N-representability conditions beyond T1 and T2: one C–C σ bond and two C–Cl σ bonds of the ethylenechloronium ion with its C1–C2 bond stretched to 1.90 Å

The ethylenechloronium ion (C₂H₄Cl⁺, SMILES C1C[Cl+]1, with its heavy atoms numbered from the left), with its C1–C2 bond stretched from 1.47 to 1.90 Å. Bond lengths in Å: C2–Cl, C1–Cl 1.77. We keep 6 electrons in 6 atom-centred combinations of RHF/6-31G* orbitals, and freeze the other 26. They are 1 = sp(C1→Cl), 2 = sp(Cl→C1), 3 = sp(C2→Cl), 4 = sp(Cl→C2), 5 = sp(C1→C2), 6 = sp(C2→C1).

H = Σ h_pq E_pq + ½ Σ (pq|rs)(E_pq E_rs − δ_qr E_ps), where E_pq = a_p†a_q + b_p†b_q, and a and b annihilate up and down electrons. Our bounds are for this finite model, defined by these rounded integrals, with h_pq = h_qp, (pq|rs) = (qp|rs) = (rs|pq) and all others zero. Repulsion integrals under 6 were replaced by their mean field. All energies are in millihartree.
h11 = −2634, h22 = −2886, h33 = −2634, h44 = −2886, h55 = −2496, h66 = −2496, h12 = −382, h13 = −51, h14 = −95, h15 = −184, h16 = −68, h23 = −95, h24 = −211, h25 = −95, h26 = −80, h34 = −382, h35 = −68, h36 = −184, h45 = −80, h46 = −95, h56 = −195
(11|11) = 724, (11|22) = 411, (11|33) = 282, (11|44) = 321, (11|55) = 591, (11|66) = 306, (22|22) = 654, (22|33) = 321, (22|44) = 535, (22|55) = 329, (22|66) = 286, (33|33) = 724, (33|44) = 411, (33|55) = 306, (33|66) = 591, (44|44) = 654, (44|55) = 286, (44|66) = 329, (55|55) = 675, (55|66) = 362, (66|66) = 675
(12|12) = 16, (15|15) = 50, (24|24) = 48, (34|34) = 16, (36|36) = 50, (56|56) = 10
(11|12) = 23, (11|15) = 31, (11|23) = 6, (11|24) = 31, (11|25) = 8, (11|34) = 9, (11|36) = 29, (11|45) = 10, (11|46) = 9, (11|56) = −9, (22|12) = 34, (22|14) = 7, (22|15) = 27, (22|24) = 31, (22|34) = 9, (22|36) = 27, (22|45) = 9, (22|46) = 6, (33|12) = 9, (33|14) = 6, (33|15) = 29, (33|24) = 31, (33|25) = 9, (33|26) = 10, (33|34) = 23, (33|36) = 31, (33|46) = 8, (33|56) = −9, (44|12) = 9, (44|15) = 27, (44|23) = 7, (44|24) = 31, (44|25) = 6, (44|26) = 9, (44|34) = 34, (44|36) = 27, (55|15) = 32, (55|16) = 6, (55|23) = 7, (55|24) = 28, (55|25) = 7, (55|34) = 8, (55|36) = 30, (55|46) = 8, (66|12) = 8, (66|14) = 7, (66|15) = 30, (66|24) = 28, (66|25) = 8, (66|35) = 6, (66|36) = 32, (66|46) = 7
(12|15) = 6, (12|24) = 8, (15|24) = 11, (15|36) = 9, (24|25) = 6, (24|34) = 8, (24|36) = 11, (24|46) = 6, (34|36) = 6

We want a narrow window on the energy E of the lowest singlet. What should we reach for if even the three-index conditions T1 and T2 aren't enough? The variational 2-RDM (two-electron reduced density matrix) lower bound, or bootstrap, is a semidefinite program. Its unknowns are the one- and two-body moments (expectation values), and it minimizes ⟨H⟩ under conditions that the true state meets. The moments that it finds, the minimizer, need not be those of any state. They can be taken real, and averaged over spin rotations. We start with the sum rules ⟨N⟩ = 6, ⟨E_pq N⟩ = 6⟨E_pq⟩ and ⟨S²⟩ = 0, and with ⟨O†O⟩ ≥ 0 for every O that removes two electrons (the P condition), adds two (Q) or moves one (G). Once we have added the three-index conditions, we set a target for the gap. At each step we try several further conditions, and keep the cheapest that meets the target, or else the cheapest that gains at least three quarters as much as the best.

For orbital 1, say, S1 is its spin. A configuration lists the number of electrons in each orbital. The upper bound comes from a trial state, here the lowest singlet eigenvector, at −11850.513. Its main configurations, with their weights rounded down, are 111111 19.6%, 021111 13.2%, 110211 13.2%, 020211 7.2%, 111120 4.7%, 111102 4.7%. Numbers are computed in floating point unless they are called proved. Proved bounds are rounded outwards. Unproved energies and gains can be off by 1 in their last digit, as we round them so that they add up. Working uses the printed numbers, an expectation value given without working uses the unrounded moments, and a 0 may be a small number rounded.

P, Q and G give −11857.032, which leaves a gap of 6.519. We show a few of the moments, rounded, in units of 10⁻⁴. We mostly pick ones that differ a lot from the trial state's.
moment | meaning | trial state | minimizer
S1·S3 | spin correlation of sp(C1→Cl) and sp(C2→Cl) | 73 | 164
S1·S5 | spin correlation of sp(C1→Cl) and sp(C1→C2) | 161 | 267
S2·S6 | spin correlation of sp(Cl→C1) and sp(C2→C1) | 164 | 274
S3·S6 | spin correlation of sp(C2→Cl) and sp(C2→C1) | 161 | 267
S4·S5 | spin correlation of sp(Cl→C2) and sp(C1→C2) | 164 | 274
E42² | a pair from sp(Cl→C1) to sp(Cl→C2) | −36 | −173
E51² | a pair from sp(C1→Cl) to sp(C1→C2) | −101 | −213
Against the trial state, the minimizer changes the terms of H that move no electrons by −10.82. Among the others, it saves most on moving a pair from sp(Cl→C1) to sp(Cl→C2) (−0.66), then a pair from sp(C1→Cl) to sp(C1→C2) (−0.56), then a pair from sp(C2→Cl) to sp(C2→C1) (−0.56).

Erdahl's T1 condition is ⟨O†O + OO†⟩ ≥ 0 for any sum O of products of three annihilators. The three-body terms cancel. T2 is like T1, but for products of a creator followed by two annihilators. The negative eigenvalues of the whole T1 matrix, over spin orbitals, add up to −1919 in those units, with most weight on products of the orbitals 146 (8%), 235 (8%), 145 (4%) and 236 (4%). Those of T2 add up to −9180, led by 1†35 (2%), 3†16 (2%), 5†14 (2%) and 6†23 (2%).

T2′ extends T2 by letting each of its two squares add its own single annihilators, on any of the same orbitals, to O.
Adding all of T1, which costs 2695, leaves 2.224. Adding all of T2′ as well, which costs 30201, leaves 0.255.

Step 1. Together they give −11850.768, which leaves a gap of 0.255. We set a target of 0.02.
moment | meaning | trial state | minimizer
S1·S5 | spin correlation of sp(C1→Cl) and sp(C1→C2) | 161 | 164
S1·S6 | spin correlation of sp(C1→Cl) and sp(C2→C1) | −182 | −186
S3·S5 | spin correlation of sp(C2→Cl) and sp(C1→C2) | −182 | −186
E42 | an electron from sp(Cl→C1) to sp(Cl→C2) | −679 | −677
E42² | a pair from sp(Cl→C1) to sp(Cl→C2) | −36 | −41
Against the trial state, the minimizer changes the terms of H that move no electrons by −0.851. Among the others, it saves most on moving an electron from sp(Cl→C1) to sp(Cl→C2) (−0.028), then a pair from sp(Cl→C1) to sp(Cl→C2) (−0.023), then a pair from sp(C1→Cl) to sp(C1→C2) (−0.016).

We can ask that a few orbitals have a positive reduced density matrix, with only the electron numbers and spins that the other orbitals can complete. Its higher moments are new unknowns, shared with any other condition on those orbitals. Three-positivity is ⟨O†O⟩ ≥ 0 for every O with terms of degree one and three, with the three-body moments as new unknowns.
A condition's cost is its number of Lagrange multipliers: one for an equation or inequality, and r(r + 1)/2 for each spin block with r rows, which makes 2034 for P, Q and G. Its least eigenvalue is that of its matrix at the current minimizer, in the moments' units, with a row for each distinct product of operators. Its gain is the rise in the bound when we add it and solve again. A density matrix has a row for each allowed state. Higher moments are chosen to make the least eigenvalue as large as possible, even where kept conditions share them.
To search for good orbitals for a type and size of condition, we find its least eigenvalue on up to 20 sets, and try those where it is lowest.
condition | cost | least eigenvalue | gain
density matrix of {2,3,4} | 105 | 0.09 | 0.000
density matrix of {1,3,5,6} | 860 | −0.03 | 0.054
density matrix of {1,4,5,6} | 860 | −0.03 | 0.030
density matrix of {2,3,5,6} | 860 | −0.03 | 0.030
density matrices of all triples | 2100 | 0.09 | 0.000
three-positivity on {1,3,5,6} | 5732 | −0.52 | 0.015
three-positivity on {1,2,4,5,6} | 21330 | −1.5 | 0.106
three-positivity on {2,3,4,5,6} | 21330 | −1.5 | 0.106
We keep three-positivity on {1,2,4,5,6}, and the gap falls to 0.149.

Step 2. The unit is now 10⁻⁵.
moment | meaning | trial state | minimizer
S1·S4 | spin correlation of sp(C1→Cl) and sp(Cl→C2) | −958 | −979
S2·S4 | spin correlation of sp(Cl→C1) and sp(Cl→C2) | 681 | 696
S3·S5 | spin correlation of sp(C2→Cl) and sp(C1→C2) | −1818 | −1837
E42² | a pair from sp(Cl→C1) to sp(Cl→C2) | −357 | −397
E63² | a pair from sp(C2→Cl) to sp(C2→C1) | −1011 | −1050

The Brillouin conditions are ⟨[H, E_pq]⟩ = 0, which holds in any eigenstate.
condition | cost | least eigenvalue | gain
Brillouin conditions | 15 | – | 0.000
density matrix of {1,2,4} | 105 | 0.66 | 0.000
density matrix of {1,3,4,6} | 860 | −0.17 | 0.032
density matrix of {2,3,4,5} | 860 | −0.14 | 0.021
density matrix of {2,3,4,6} | 860 | −0.22 | 0.048
three-positivity on {2,3,4,6} | 5732 | −4.6 | 0.018
three-positivity on {1,3,4,5,6} | 21330 | −9.9 | 0.061
three-positivity on {2,3,4,5,6} | 21330 | −11 | 0.067
We keep three-positivity on {2,3,4,5,6}, and the gap falls to 0.082.

Step 3.
moment | meaning | trial state | minimizer
S1·S4 | spin correlation of sp(C1→Cl) and sp(Cl→C2) | −958 | −967
S2·S3 | spin correlation of sp(Cl→C1) and sp(C2→Cl) | −958 | −967
S2·S4 | spin correlation of sp(Cl→C1) and sp(Cl→C2) | 681 | 689
E41 | an electron from sp(C1→Cl) to sp(Cl→C2) | 2154 | 2158
E42² | a pair from sp(Cl→C1) to sp(Cl→C2) | −357 | −388

condition | cost | least eigenvalue | gain
density matrix of {2,3,4} | 105 | 0.59 | 0.000
density matrix of {1,2,3,5} | 860 | −0.01 | 0.007
density matrix of {1,3,4,6} | 860 | −0.01 | 0.007
density matrix of {1,3,5,6} | 860 | −0.02 | 0.008
three-positivity on {2,3,4,6} | 5732 | 1.0 | 0.000
three-positivity on {1,2,3,4,5} | 21330 | −4.1 | 0.016
three-positivity on {1,2,3,4,6} | 21330 | −4.1 | 0.016
three-positivity on {1,3,4,5,6} | 21330 | −0.23 | 0.007
The last addition has cut the gain of three-positivity on {2,3,4,6} from 0.018 to 0.000. We keep three-positivity on {1,2,3,4,5}, and the gap falls to 0.066.

We stop here, as the program now has too many unknowns.

These three additions cost 63990, and fall short of the target. Leaving out each addition in turn would lose 0.031, 0.035 and 0.016. With our additions but without T2′, the gap would be 0.119.

For the conditions that we kept, the Lagrange multipliers write H as a constant plus terms with nonnegative expectation values (a sum-of-squares certificate, too long to print). Rounding them and the trial state, checking in exact arithmetic and rounding the result outwards proves −11850.580 ≤ E ≤ −11850.512.
Evaluating the certificate in the trial state shows where the remaining gap is, rounded so as to add up: 0.016 in all of T2′, 0.018 in three-positivity on {1,2,4,5,6}, 0.021 in three-positivity on {2,3,4,5,6} and 0.011 in three-positivity on {1,2,3,4,5}. The other conditions have under 0.001 each.